Metropolis dynamics of binary sequences without 1111

Each site of an infinite chain holds 0 or 1. There may be no string 1111. All allowed configurations have equal weight. Each site flips at the rate min(1, new weight/old weight). Bound the generator's gap Δ in equilibrium.

All bounds are rounded outwards (lower ones down, upper ones up). The percentage width comes from the printed bounds, as does the percentage after “at least”, which is rounded down.

Minus the generator is H = Σhᵢ, where hᵢ flips site i (the dot), and is a projector times the sum g of its two rates:
context | 0 → 1 | 1 → 0 | g
000·000 000·001 000·010 000·011 000·100 000·101 000·110 001·000 001·001 001·010 001·011 001·100 001·101 010·000 010·001 010·010 and 28 more | 1 | 1 | 2
Elsewhere its value is forced.
The moves connect all fillings of 2 or more sites, so only constants are invariant.

Path coupling gives Δ ≥ κ if a one-site difference between two copies always heals faster, by κ, than it spreads. It spreads to a neighbour at the difference of that neighbour's two flip rates. The worst contexts, one for each net rate:
context | healing rate | spreading rates at offsets −3,−2,−1,1,2,3 | net
000000·000000 | 2 | 0, 0, 0, 0, 0, 0 | 2
000000·011000 | 2 | 0, 0, 0, 1, 0, 0 | 1
000000·110000 | 2 | 0, 0, 1, 0, 0, 1 | 0
So it fails.

On 2 free sites (in parentheses) between fixed ones, the nonzero blocks of H are
000(00,01,10,11)000 (and 31 more with this spectrum): [[2,−1,−1,0], [−1,2,0,−1], [−1,0,2,−1], [0,−1,−1,2]], eigenvalues 0, 2 (×2), 4
000(00,01,10)110 (and 16 more with this spectrum): [[2,−1,−1], [−1,1,0], [−1,0,1]], eigenvalues 0, 1, 3
000(00,10)111 (and 13 more with this spectrum): [[1,−1], [−1,1]], eigenvalues 0, 2

On 3 free sites, the slowest blocks of H are
000(000,001,010,011,100,101,110)100 (and 19 more with this spectrum): [[3,−1,−1,0,−1,0,0], [−1,3,0,−1,0,−1,0], [−1,0,3,−1,0,0,−1], [0,−1,−1,2,0,0,0], [−1,0,0,0,3,−1,−1], [0,−1,0,0,−1,2,0], [0,0,−1,0,−1,0,2]], characteristic polynomial x(x² − 5x + 5)²(x² − 8x + 14), eigenvalues 0, (5 − √5)/2 (×2), 4 − √2, (5 + √5)/2 (×2), 4 + √2
000(000,001,010,100,101,110)110 (and 11 more with this spectrum): [[3,−1,−1,−1,0,0], [−1,2,0,0,−1,0], [−1,0,2,0,0,−1], [−1,0,0,3,−1,−1], [0,−1,0,−1,2,0], [0,0,−1,−1,0,2]], eigenvalues 0, 1, 2, 3 (×2), 5
011(000,001,010,100,101)110: [[3,−1,−1,−1,0], [−1,2,0,0,−1], [−1,0,1,0,0], [−1,0,0,2,−1], [0,−1,0,−1,2]], characteristic polynomial x(x − 2)(x³ − 8x² + 18x − 10), eigenvalues 0, 0.830, 2, 2.69, 4.48
011(000,010,100)111 (and 1 more with this spectrum): [[2,−1,−1], [−1,1,0], [−1,0,1]], eigenvalues 0, 1, 3

The transfer matrix on 000, 001, 010, 011, 100, 101, 110, 111 is [[1,1,0,0,0,0,0,0], [0,0,1,1,0,0,0,0], [0,0,0,0,1,1,0,0], [0,0,0,0,0,0,1,1], [1,1,0,0,0,0,0,0], [0,0,1,1,0,0,0,0], [0,0,0,0,1,1,0,0], [0,0,0,0,0,0,1,0]]. From x⁴(x⁴ − x³ − x² − x − 1) = 0 its top eigenvalue is 1.928, with left vector (1, 1, 1, 1, 0.9276, 0.9276, 0.7879, 0.5188) and right (1, 0.9276, 1, 0.7879, 1, 0.9276, 1, 0.5188). Unrounded, these give P(0000) = 0.07908, P(0001) = 0.07335, P(0010) = 0.07908, P(0011) = 0.06231, P(0100) = 0.07908, P(0101) = 0.07335, P(0110) = 0.07908, P(0111) = 0.04102, P(1000) = 0.07335, P(1001) = 0.06804, P(1010) = 0.07335, P(1011) = 0.05779, P(1100) = 0.06231, P(1101) = 0.05779, P(1110) = 0.04102.

Upper bounds. A test function Σₓe^(ikx)uₓ gives Δ ≤ f/S, its Dirichlet form over its variance, per site. Below, [w] is 1 where the string w occurs and 0 elsewhere. For u = [0] at k = π, f sums probability × rate × |change|² over one direction of each move that contributes: (1→0) 0.434 × 1 × 1. S is the Fourier sum of the covariances at all distances, and both come from unrounded values. The best few distinct bounds from each length of string, with k the best multiple of π/2 or π/3 for each u:
u | mean | covariance at distance 0, 1, … | k | S | f | Δ ≤
[0] | 0.566 | 0.246, −0.0269, −0.0159 | π | 0.294 | 0.434 | 1.48
[01] | 0.273 | 0.198, −0.0743, −0.000923 | π | 0.356 | 0.674 | 1.90
[11] | 0.161 | 0.135, 0.0151, −0.0260 | π/2 | 0.198 | 0.322 | 1.63
[011] | 0.120 | 0.106, −0.0144, −0.0144 | π/2 | 0.1414 | 0.2812 | 1.99
[101] | 0.131 | 0.114, −0.0172, 0.0181 | π | 0.192 | 0.374 | 1.95
[0110] | 0.0791 | 0.0728, −0.00625, −0.00625, 0.00479 | 2π/3 | 0.0954 | 0.240 | 2.52
Optimizing u on 4, 5, 6, 7, 9 sites (7, 14, 27, 52, 193 parameters, 0.3 s) gives Δ ≤ 1.304, 1.277, 1.277, 1.277, 1.277 at k = 13π/24.

Lower bounds. Let εₘ be the least nonzero level of m consecutive terms with the worst fixed boundary. Terms more than 3 apart commute, so their products are ≥ 0, and ‖h‖ ≤ 2. Squaring the block and adding its translates, as Knabe did, then gives Δ ≥ (mεₘ − 3² × 2)/(m − 3), which no length below makes positive. More flexibly, a semidefinite program makes Σᵢⱼhᵢhⱼ/(m − |i − j|) − γΣhᵢ/m + Y⊗1 − 1⊗Y ≥ 0 on the block, where Y acts on the excited states of m − 1 terms, within each class of strings that they connect. Over all translates Y cancels and only distant products are missing, so H² ≥ γH and Δ ≥ γ.
m | largest matrix | εₘ ≥ | that boundary | unknowns in Y | γ | seconds
4 | 15 | 0.9326 | 001…110 | 1137 | 1.04 | 1
5 | 29 | 0.9739 | 000…110 | 4576 | 1.265 | 20
6 | 56 | 0.9432 | 011…110 | – | not run | 0.05
7 | 108 | 0.9490 | 011…110 | – | not run | 0.3
8 | 208 | 0.9783 | 001…110 | – | not run | 1

What mattered at m = 4. Each version of that inequality is limited by a worst block state (uncertified), whose products at distance 0, 1, … add up to about the best γ, in units of its energy.
version | % of its energy in the leading contexts | products by distance | γ
Y = 0 | 110·011: 17, 101·011: 11, 110·101: 11, 100·011: 7, the rest: 54 | 2.000, −1.134, −0.400, 0.041 | 0.506
full | 001·100: 4, 001·101: 4, 101·100: 4, 101·101: 4, the rest: 84 | 2.000, −0.354, −0.372, −0.230 | 1.04

So 1.265 ≤ Δ ≤ 1.277, a width of 0.94% of the upper bound. The level ε₈ ≤ 0.9784, with 23, 25, 1, 1, 1, 1, 25, 23% of its energy on successive terms (averaged over its degenerate states), lies at least 22% below Δ: the ends put it inside the bulk gap.